⁵⁴Ca in the f7/2–p3/2–p1/2–f5/2 shell model with a Gaussian force

⁵⁴Ca is modelled as 14 neutrons outside an inert ⁴⁰Ca core, in the finite basis of the orbits 0f7/2, 1p3/2, 1p1/2 and 0f5/2 at ε = 0, 2.1, 4 and 6.5 MeV. They interact only through the force v exp(−r₁₂²/(0.8 b)²), for oscillator orbitals of length b, with v = −40 MeV in spin singlets and 8 MeV in triplets. Bound the ground-state energy E, the lowest of 3,952 levels.

Bounds are rounded outwards (lower ones down, upper ones up). Gaps come from the printed numbers, and each set of other percentages is rounded to sum to 100%, counting any unlisted rest.

Some diagonal elements of the interaction V, in MeV:
p3/2–p3/2, J = 0, 2: −1.52, −0.36
p3/2–p1/2, J = 1, 2: 0.15, −0.87
p3/2–f5/2, J = 1…4: 0.20, −0.05, 0.01, −0.56
p1/2–p1/2, J = 0: −0.69
p1/2–f5/2, J = 2, 3: −0.49, 0.06
f5/2–f5/2, J = 0, 2, 4: −1.25, −0.37, −0.13
Between J = 0 pairs in f7/2, p3/2, p1/2, f5/2, V ≈ [−1.78, −0.67, −0.50, −1.81; −0.67, −1.52, −1.18, −0.61; −0.50, −1.18, −0.69, −0.39; −1.81, −0.61, −0.39, −1.25].

Average over all determinants of (f7/2)⁸ (p3/2)⁴ (p1/2)². Pair counts times means of the unrounded V are 28·(−0.302) for f7/2–f7/2, 32·(−0.180) for f7/2–p3/2, 16·(−0.194) for f7/2–p1/2, 6·(−0.555) for p3/2–p3/2, 8·(−0.490) for p3/2–p1/2 and 1·(−0.686) for p1/2–p1/2. With Σε = 16.4, this centroid gives E ≤ −8.85.

H is the sum over 91 pairs of V + (ε₁ + ε₂)/13, whose lowest eigenvalues are at least −3.673 (J = 0), −2.209 (J = 2), −1.495 (J = 4), −1.256 (J = 0), −1.143 (J = 6) and −0.644 (J = 2). So E ≥ 91·(−3.673) ≥ −334.25. By Yang's bound one pair state holds at most 14·8/(2·20) = 14/5 pairs, so filling the multiplets gives E ≥ (14/5)·(−3.673) + 14·(−2.209) + (126/5)·(−1.495) + (14/5)·(−1.256) + (182/5)·(−1.143) + (49/5)·(−0.644) ≥ −130.32.

Minimizing ⟨H⟩ over two-body density matrices that obey necessary conditions gives a lower bound. Coupled to good angular momentum, the matrix has 94 entries. D, Q and G require ⟨O†O⟩ ≥ 0 for O = aa, a†a† and a†a, and T1 and T2 require ⟨O†O + OO†⟩ ≥ 0 for a†a†a† and a†a†a, in blocks labelled by the rank of O. Where a row's optimum clearly violates a block not yet imposed, one is named.
conditions | blocks, largest size | E ≥ | gap | violated eigenvalue | time
D | 7, 8 | −334.155 | 7994% | G(1): −10 | 20 ms
DQ | 14, 8 | −47.405 | 931% | G(1): −2.0 | 30 ms
DG | 15, 13 | −10.107 | 13% | Q(0): −0.081 | 60 ms
DQG | 22, 13 | −9.728 | 3.4% | T2(1/2): −0.012 | 80 ms
+T1 | 31, 28 | −9.719 | 3.2% | T2(5/2): −0.0076 | 0.2 s
+T2 | 41, 89 | −9.610 | 0.52% | – | 3 s
From above, Hartree–Fock (50 ms) gives −8.854, seniority 0 (15 states, 8 ms) gives −9.342 and diagonalization (3,952 states, 0.2 s) gives −9.589. So −9.610 ≤ E ≤ −9.589 MeV, with the lower bound from the +T2 row, whose own certificate isn't printed. Gaps to that upper bound are shares of 4.06 MeV, the depth of V's lowest eigenvalue.

In the trial state, the DQG certificate's squares make up its gap of 0.139 MeV (G 68%, Q 30%, D 2%). Of its 8 G blocks, these matter most. Listed, from unrounded values, are the lowest eigenvalue at the DQ optimum, the MeV lost if the block is dropped, its squares' value in the trial state, and the main transitions in its leading square.
block | eigenvalue | loss | value | transitions
(1) | −2.00 | 2.7 | 0.02 | 62% f5/2→f7/2, 25% f7/2→f7/2, 5% p3/2→p3/2
(3) | −2.00 | 0.19 | 0.05 | 42% f7/2→f7/2, 11% f7/2→p3/2, 11% f5/2→f7/2
(2) | −1.61 | 0.14 | 0.01 | 68% f5/2→f7/2, 17% f5/2→p3/2, 5% f5/2→p1/2
(4) | −1.34 | 0.024 | 0.01 | 68% f5/2→f7/2, 30% f5/2→p3/2
(5) | −2.00 | 0.0090 | 0.01 | 31% f7/2→p3/2, 30% f7/2→f7/2, 29% p3/2→f7/2

The orbits' occupations (uncertified), and the number of pairs in the fullest J = 0 state, with I the total spin:
optimum | f7/2 | p3/2 | p1/2 | f5/2 | pairs | ⟨I²⟩
DQ | 6.58 | 3.07 | 1.34 | 3.00 | 15.28 | −210.3
DQG | 7.90 | 3.95 | 1.95 | 0.20 | 1.09 | 0.04
+T1 | 7.90 | 3.95 | 1.95 | 0.20 | 1.10 | 0.03
+T2 | 7.91 | 3.96 | 1.96 | 0.17 | 1.09 | 0.1
Hartree–Fock | 8.00 | 4.00 | 2.00 | 0 | 1.00 | 0
seniority 0 | 7.92 | 3.97 | 1.96 | 0.15 | 1.12 | 0
diagonalization | 7.91 | 3.96 | 1.96 | 0.16 | 1.09 | 0

The lowest level of each of these spins, with the same H, has these two lower bounds and upper bound:
I | DQG | +T2 | E ≤
0 | −9.73 | −9.60 | −9.58
2 | −9.31 | −9.07 | −6.89
4 | −8.21 | −7.66 | −5.02
6 | −6.38 | −5.41 | −3.63
8 | −3.85 | −2.30 | −0.55
10 | −0.61 | 1.67 | 2.20
Above the I = 0 level, I = 2 lies at 0.51 to 2.71, I = 4 lies at 1.92 to 4.58 and I = 6 lies at 4.17 to 5.97 MeV, and I = 8 and 10 lie above it too.